12 repelling beads joined by 15 springs into two beads bridged by strands of 2, 2, 3, 4 and 4 springs

Classical beads a to l move in three dimensions. Each of the springs ab, ai, bc, be, bg, bl, cd, de, df, dh, dj, fg, hi, jk, kl has the energy r²/2, and each of the 66 pairs of beads adds 1/r, r being their distance. Springs can cross. Enclose the lowest energy E₀.

Bounds are rounded outwards (lower ones down, upper ones up), the best c down, and energies in other dimensions up. Unless stated otherwise, gaps come from the printed bounds, and shares of the gap are rounded so that they add up.

For any w > 0, 1/r ≥ m(w) − wr²/2 with m = (3/2)w^(1/3), and equality at w = 1/r³. Giving each pair a weight w leaves Σ m(w) plus a quadratic form in the positions, with the matrix Ω = L − L(w), where L is the springs' graph Laplacian and L(w) that of the weights. So Ω ⪰ 0 proves E₀ ≥ Σ m(w).

Equal weights. The degrees are 2, 5, 2, 5, 2, 2, 2, 2, 2, 2, 2, 2, and det(λ − L) = λ(λ − 2)²(λ² − 4λ + 2)(λ³ − 10λ² + 28λ − 22)(λ⁴ − 12λ³ + 44λ² − 58λ + 24). Its lowest nonzero root, 0.5858, must cover the eigenvalue 12w of L(w), so w = 0.04881 (rounded down) and E₀ ≥ 36.18.

Paths. There are 15, 28, 20, 3 pairs at graph distances D = 1, 2, 3, 4. Try w = c/D³. By Cauchy–Schwarz a pair's r² is at most D times the sum of r² along a shortest path, so it loads each spring there by c/D², shared equally among such paths. The loads, divided by c, are
ab bl dh dj: 1 + 5/4 + 6/9 + (3/2)/16 = 3.0104
bg df: 1 + 5/4 + 4/9 = 2.6944
bc be cd de: 1 + 4/4 + (7/3)/9 + (1/2)/16 = 2.2905
ai hi jk kl: 1 + 2/4 + (11/3)/9 + 1/16 = 1.9699
fg: 1 + 2/4 + 4/9 = 1.9444
Loads up to 1 keep Ω ⪰ 0, so c ≈ 0.3322. The unrounded c gives m ≈ 1.0388, 0.5194, 0.3463, 0.2597 and E₀ ≥ 37.83. Testing Ω directly allows c = 0.4581, for 42.10.

Free weights. E is convex in the Gram matrix of the beads, so its minimum in 11 dimensions is easy to find, and its unrounded distances give the best w, here rounded down.
pairs | D | r | w | m | r in 3D
ab bl dh dj | 1 | 1.641 | 0.226 | 0.91368 | 1.66–1.69
ai hi jk kl | 1 | 1.297 | 0.458 | 1.15624 | 1.32–1.34
bc be cd de | 1 | 1.319 | 0.436 | 1.13742 | 1.24–1.26
bg df | 1 | 1.515 | 0.287 | 0.98943 | 1.54
fg | 1 | 1.232 | 0.534 | 1.21695 | 1.27
ac ae ch cj cl eh ej el | 2 | 2.260 | 0.0866 | 0.66364 | 1.85–2.71
ag fh fj gl | 2 | 2.608 | 0.0563 | 0.57490 | 2.30–2.96
ah jl | 2 | 2.039 | 0.117 | 0.73365 | 2.11–2.14
al hj | 2 | 2.876 | 0.042 | 0.52140 | 3.10
bd | 2 | 1.694 | 0.205 | 0.88446 | 1.79
bf dg | 2 | 2.093 | 0.109 | 0.71653 | 2.16
bi bk di dk | 2 | 2.576 | 0.0584 | 0.58196 | 2.61–2.63
ce | 2 | 1.650 | 0.222 | 0.90826 | 1.61
cf cg ef eg | 2 | 2.032 | 0.119 | 0.73780 | 1.57–2.41
ad bh bj dl | 3 | 2.480 | 0.0655 | 0.60465 | 2.56–2.59
af fl gh gj | 3 | 3.052 | 0.0351 | 0.49113 | 2.83–3.39
ak hk ij il | 3 | 3.745 | 0.019 | 0.40026 | 4.00
ci ck ei ek | 3 | 2.740 | 0.0486 | 0.54740 | 2.24–3.29
fi fk gi gk | 3 | 3.336 | 0.0269 | 0.44944 | 2.97–3.73
aj hl | 4 | 3.526 | 0.0228 | 0.42534 | 3.76
ik | 4 | 4.291 | 0.0126 | 0.34905 | 4.58
Ω has the diagonal 0.785, 2.827, 0.224, 2.827, 0.224, 0.595, 0.595, 0.785, 0.766, 0.785, 0.766, 0.785, and exact elimination finds only the positive pivots 0.785, 2.06, 0.104, 0.295, 0.004, 0.369, 0.005, 0.368, 0.001, 0.007, 0.007. So E₀ ≥ 45.82. Weights of 14 digits (0.01 s) give 45.84, and with the best of 150 descents in 3D,
45.84 ≤ E₀ ≤ 46.36.

Relative to the upper bound, the gap is 22% with equal weights, 18% with paths, 9.2% with the best c and 1.1% with free weights. The relaxed optimum spans 5 dimensions (numerically), with Σx² = 17.5, 7.94, 6.35, 1.59, 1.36 along its principal axes. The trial has Σx² = 21.2, 7.92, 6.95. Of the gap, from unrounded values, 0.4% is the quadratic form Ω, and the tangents lose 99.6%, led by the rows of ac (33.8%), cf (26.7%) and ci (14.5%). The best energies found in 1D (60.07) and in 2D (48.36) obey the same bound.